Kerr modes with hopping on a triangle

The a are boson annihilation operators, with no limit on the numbers n = a†a. Enclose the lowest eigenvalue E₀ of
  (a) H = 6a₁†a₁ + 6a₂†a₂ − 8a₃†a₃ + a₁†²a₁² + a₂†²a₂² + a₃†²a₃² − (a₂†a₁ + a₃†a₁ + 2a₁² + a₃†a₂ + 2a₂² + 3a₃² + h.c.)
  (b) H = 2a₁†a₁ + 2a₂†a₂ + 2a₃†a₃ + a₁†²a₁² + a₂†²a₂² + a₃†²a₃² − (4a₂†a₁ + 4a₃†a₁ + 4a₁² + 4a₃†a₂ + 4a₂² + 4a₃² + h.c.)
  (c) H = −4a₁†a₁ − 4a₂†a₂ − 4a₃†a₃ + a₁†²a₁² + a₂†²a₂² + a₃†²a₃² − (6a₂†a₁ + 6a₃†a₁ + 2a₁² + 6a₃†a₂ + 2a₂² + 2a₃² + h.c.)
  (d) H = 4a₁†a₁ + 4a₂†a₂ + 4a₃†a₃ + 3a₁†²a₁² + 3a₂†²a₂² + 3a₃†²a₃² − (6a₂†a₁ + 6a₃†a₁ + 8a₁² + 6a₃†a₂ + 8a₂² + 8a₃² + h.c.)

(a) With |A|² = A†A, put each term that changes the n's into a square:
  |a₁ − a₂|² = a₁†a₁ + a₂†a₂ − (a₂†a₁ + h.c.)
  (1/4)|4a₁ − a₃|² = 4a₁†a₁ + (1/4)a₃†a₃ − (a₃†a₁ + h.c.)
  (1/4)|4a₂ − a₃|² = 4a₂†a₂ + (1/4)a₃†a₃ − (a₃†a₂ + h.c.)
  |−2 + a₁²|² = 4 + a₁†²a₁² − (2a₁² + h.c.)
  |−2 + a₂²|² = 4 + a₂†²a₂² − (2a₂² + h.c.)
  (3/7)|−7 + a₃²|² = 21 + (3/7)a₃†²a₃² − (3a₃² + h.c.)
Since a†²a² = n(n − 1), what is left is −29 and a function of each whole number n:
  n₁ ≥ 0, at n₁ = 0
  n₂ ≥ 0, at n₂ = 0
  (4/7)n₃(n₃ − 1) − (17/2)n₃ ≥ −36, at n₃ = 8
The squares are nonnegative, so adding all this gives E₀ ≥ −65.

For an upper bound, take coherent states with α = (1, 1, 2.8), which replace each a and a† by its α. Then ⟨H⟩ = 6 + 6 − 8·7.84 + 1 + 1 + 61.4656 − 2 − 2·2.8 − 4 − 2·2.8 − 4 − 6·7.84 = −55.4944.

Hence −65 ≤ E₀ ≤ −55.4944, a gap of 17% of the trial energy's depth below the vacuum (at 0).

(b) Take
  4|a₁ − a₂|² = 4a₁†a₁ + 4a₂†a₂ − (4a₂†a₁ + h.c.)
  4|a₁ − a₃|² = 4a₁†a₁ + 4a₃†a₃ − (4a₃†a₁ + h.c.)
  4|a₂ − a₃|² = 4a₂†a₂ + 4a₃†a₃ − (4a₃†a₂ + h.c.)
  (4/7)|−7 + a₁²|² = 28 + (4/7)a₁†²a₁² − (4a₁² + h.c.)
  (4/7)|−7 + a₂²|² = 28 + (4/7)a₂†²a₂² − (4a₂² + h.c.)
  (4/7)|−7 + a₃²|² = 28 + (4/7)a₃†²a₃² − (4a₃² + h.c.)
What is left is −84 and
  (3/7)n₁(n₁ − 1) − 6n₁ ≥ −24, at n₁ = 7
  (3/7)n₂(n₂ − 1) − 6n₂ ≥ −24, at n₂ = 7
  (3/7)n₃(n₃ − 1) − 6n₃ ≥ −24, at n₃ = 7
So E₀ ≥ −156.

For an upper bound, take coherent states with α = (2.5, 2.5, 2.5). Then ⟨H⟩ = 2·6.25 + 2·6.25 + 2·6.25 + 39.0625 + 39.0625 + 39.0625 − 8·6.25 − 8·6.25 − 8·6.25 − 8·6.25 − 8·6.25 − 8·6.25 = −145.3125.

Hence −156 ≤ E₀ ≤ −145.3125, a gap of 7.4% of the trial energy's depth below the vacuum (at 0).

(c) Take
  6|a₁ − a₂|² = 6a₁†a₁ + 6a₂†a₂ − (6a₂†a₁ + h.c.)
  6|a₁ − a₃|² = 6a₁†a₁ + 6a₃†a₃ − (6a₃†a₁ + h.c.)
  6|a₂ − a₃|² = 6a₂†a₂ + 6a₃†a₃ − (6a₃†a₂ + h.c.)
  (1/5)|−10 + a₁²|² = 20 + (1/5)a₁†²a₁² − (2a₁² + h.c.)
  (1/5)|−10 + a₂²|² = 20 + (1/5)a₂†²a₂² − (2a₂² + h.c.)
  (1/5)|−10 + a₃²|² = 20 + (1/5)a₃†²a₃² − (2a₃² + h.c.)
What is left is −60 and
  (4/5)n₁(n₁ − 1) − 16n₁ ≥ −88, at n₁ = 10
  (4/5)n₂(n₂ − 1) − 16n₂ ≥ −88, at n₂ = 10
  (4/5)n₃(n₃ − 1) − 16n₃ ≥ −88, at n₃ = 10
So E₀ ≥ −324.

For an upper bound, take coherent states with α = (3, 3, 3). Then ⟨H⟩ = −4·9 − 4·9 − 4·9 + 81 + 81 + 81 − 12·9 − 12·9 − 4·9 − 12·9 − 4·9 − 4·9 = −297.

Hence −324 ≤ E₀ ≤ −297, a gap of 9.1% of the trial energy's depth below the vacuum (at 0).

(d) Take
  6|a₁ − a₂|² = 6a₁†a₁ + 6a₂†a₂ − (6a₂†a₁ + h.c.)
  6|a₁ − a₃|² = 6a₁†a₁ + 6a₃†a₃ − (6a₃†a₁ + h.c.)
  6|a₂ − a₃|² = 6a₂†a₂ + 6a₃†a₃ − (6a₃†a₂ + h.c.)
  2|−4 + a₁²|² = 32 + 2a₁†²a₁² − (8a₁² + h.c.)
  2|−4 + a₂²|² = 32 + 2a₂†²a₂² − (8a₂² + h.c.)
  2|−4 + a₃²|² = 32 + 2a₃†²a₃² − (8a₃² + h.c.)
What is left is −96 and
  n₁(n₁ − 1) − 8n₁ ≥ −20, at n₁ = 4
  n₂(n₂ − 1) − 8n₂ ≥ −20, at n₂ = 4
  n₃(n₃ − 1) − 8n₃ ≥ −20, at n₃ = 4
So E₀ ≥ −156.

For an upper bound, take coherent states with α = (2, 2, 2). Then ⟨H⟩ = 4·4 + 4·4 + 4·4 + 3·16 + 3·16 + 3·16 − 12·4 − 12·4 − 16·4 − 12·4 − 16·4 − 16·4 = −144.

Hence −156 ≤ E₀ ≤ −144, a gap of 8.3% of the trial energy's depth below the vacuum (at 0).